Ising model on the simple cubic lattice: how to share the energy among clusters

The infinite simple cubic lattice consists of the integer points (x, y, z), with metric R² = x² + y² + z². Each site has a spin σ = ±1, and H = Σ J σᵢσⱼ, counting each pair once, with couplings labelled by symmetry class.

class | R² | example | pairs per site
1 | 1 | (0,0,0) to (1,0,0) | 3
2 | 2 | (0,0,0) to (1,1,0) | 6
3 | 3 | (0,0,0) to (1,1,1) | 4
5 | 5 | (0,0,0) to (2,1,0) | 12

Bound the ground-state energy per site, E₀, for (J₁, J₂, J₃, J₅) = (3, 1, 1, −2), (6, 2, 1, 1) and (3, 3, −1, 2).

With spatial averages C = ⟨σᵢσⱼ⟩, the energy per site is E = 3J₁C₁ + 6J₂C₂ + 4J₃C₃ + 12J₅C₅. If a cluster's energy ε averages to E over its symmetry images, then E₀ ≥ min ε. Equal shares divide each coefficient by the number of such terms in the cluster. Optimized shares, from a linear program, move weight between terms that are congruent under the lattice's symmetries. Consistent marginals also allow differences of congruent products that are not in H, which average to zero too. Every bound is checked exactly on all states. The clusters need not be nested, and a site's letter also stands for its value.

sites | cluster | terms in C₁, C₂, C₃, C₅ | states up to symmetry
4 | a (−1,0,0), b (1,1,0), c (0,0,1), d (0,1,1) | 1, 2, 2, 1 | 10
8 | a (0,−1,0), b (−1,0,0), c (1,0,0), d (0,1,0), e (0,−1,1), f (−1,0,1), g (1,0,1), k (0,1,1) | 4, 8, 8, 4 | 34
10 | a (0,0,−1), b (1,0,−1), c (0,−1,0), d (1,−1,0), e (−1,0,0), f (2,0,0), g (0,1,0), k (1,1,0), l (0,0,1), m (1,0,1) | 4, 16, 8, 12 | 123
12 | a (0,0,−1), b (1,0,−1), c (0,−1,0), d (1,−1,0), e (−1,0,0), f (0,0,0), g (1,0,0), k (2,0,0), l (0,1,0), m (1,1,0), o (0,0,1), p (1,0,1) | 15, 24, 8, 12 | 466
13 | a (−1,0,−1), b (0,0,−1), c (0,1,−1), d (−1,−1,0), e (0,−1,0), f (−1,0,0), g (0,0,0), k (1,0,0), l (0,1,0), m (1,1,0), o (0,−1,1), p (0,0,1), r (1,0,1) | 18, 24, 12, 12 | 828

The 4-site cluster can be checked by hand. The table below lists its states up to symmetry and a flip of all spins, with their sums of the terms in C₁, C₂, C₃, C₅, and their energies.
For (3, 1, 1, −2), equal shares for (C₁, C₂, C₃, C₅) are (9, 3, 2, −24), which gives ε₁ ≥ −33.
For (6, 2, 1, 1), equal shares are (18, 6, 2, 12), which gives ε₂ ≥ −38.
For (3, 3, −1, 2), equal shares are (9, 9, −2, 24), which gives ε₃ ≥ −55.

abcd | sums of its terms | ε₁ | ε₂ | ε₃
++++ | 1, 2, 2, 1 | −5 | 46 | 47
+++− | −1, 0, 0, 1 | −33 | −6 | 15
++−− | 1, −2, −2, 1 | −25 | 14 | 19
+−++ | 1, 0, 0, −1 | 33 | 6 | −15
+−+− | −1, 2, −2, −1 | 17 | −22 | −11
+−−+ | −1, −2, 2, −1 | 13 | −38 | −55

For (3, 1, 1, −2), take σ = −1 only where z ≡ 0 mod 2 (2-site cell). Its moments (C₁, C₂, C₃, C₅) are (1/3, −1/3, −1, 1/3), so E₀ ≤ −11. The table gives a lowest state of each cluster under equal shares, and its lower bounds. Gaps, in brackets, are relative to the ordering energy (a uniformly random configuration’s energy minus this one’s), 11. An entry “same” repeats the bound to its left.

sites | lowest state | equal | optimized | marginals
4 | +++− | −33 (200%) | same | same
8 | ++−−−−++ | −33 (200%) | same | same
10 | +−+−−++−+− | −21 (91%) | −33/2 (50%) | −79/5 (44%)
12 | +++++−−+++++ | −21 (91%) | −353/23 (40%) | −184/15 (12%)
13 | ++−+−−−++−++− | −41/2 (86%) | −47/3 (42%) | −97/7 (26%)

So −184/15 ≤ E₀ ≤ −11. On 10 sites equal shares pick +−+−−++−+−, which, averaged over the cluster's symmetries, gives ⟨ae⟩ = −1 but ⟨ac⟩ = 1, although these are congruent. On 10 sites optimized shares still allow +++−++−+++ (1/2) and +−+−−++−−+ (1/2), which give ⟨acgm⟩ = 1/2 but ⟨adel⟩ = −1/2.

For (6, 2, 1, 1), take σ = −1 only where x + y + z ≡ 0 mod 2 (2-site cell, rock-salt order). Its moments are (−1, 1, −1, −1), so E₀ ≤ −22. Gaps, in brackets, are relative to the ordering energy, 22. Consistent marginals gain nothing over optimized shares on these clusters.

sites | lowest state | equal | optimized
4 | +−−+ | −38 (73%) | same
8 | +−−+−++− | −38 (73%) | same
10 | +−−+++−++− | −24 (9.1%) | −22
12 | +−+−+−+−+−+− | −22 | same
13 | +−++−−+−−++−+ | −22 | same

So E₀ = −22. On 10 sites equal shares pick +−−+++−++−, which gives ⟨am⟩ = −1 but ⟨af⟩ = 0.

For (3, 3, −1, 2), take σ = −1 only where y + z ≡ 0 mod 2 (2-site cell). Its moments are (−1/3, −1/3, 1, −1/3), so E₀ ≤ −21. Gaps, in brackets, are relative to the ordering energy, 21. Consistent marginals gain nothing over optimized shares on these clusters.

sites | lowest state | equal | optimized
4 | +−−+ | −55 (162%) | same
8 | +−−+−++− | −55 (162%) | same
10 | +−−+++−++− | −30 (43%) | −21
12 | +−−++−+−−++− | −111/5 (5.7%) | −21
13 | ++−++−−−++−++ | −21 | same

So E₀ = −21.

The linear programs for the two largest clusters took 0.2 s on 12 sites and 0.3 s on 13 sites.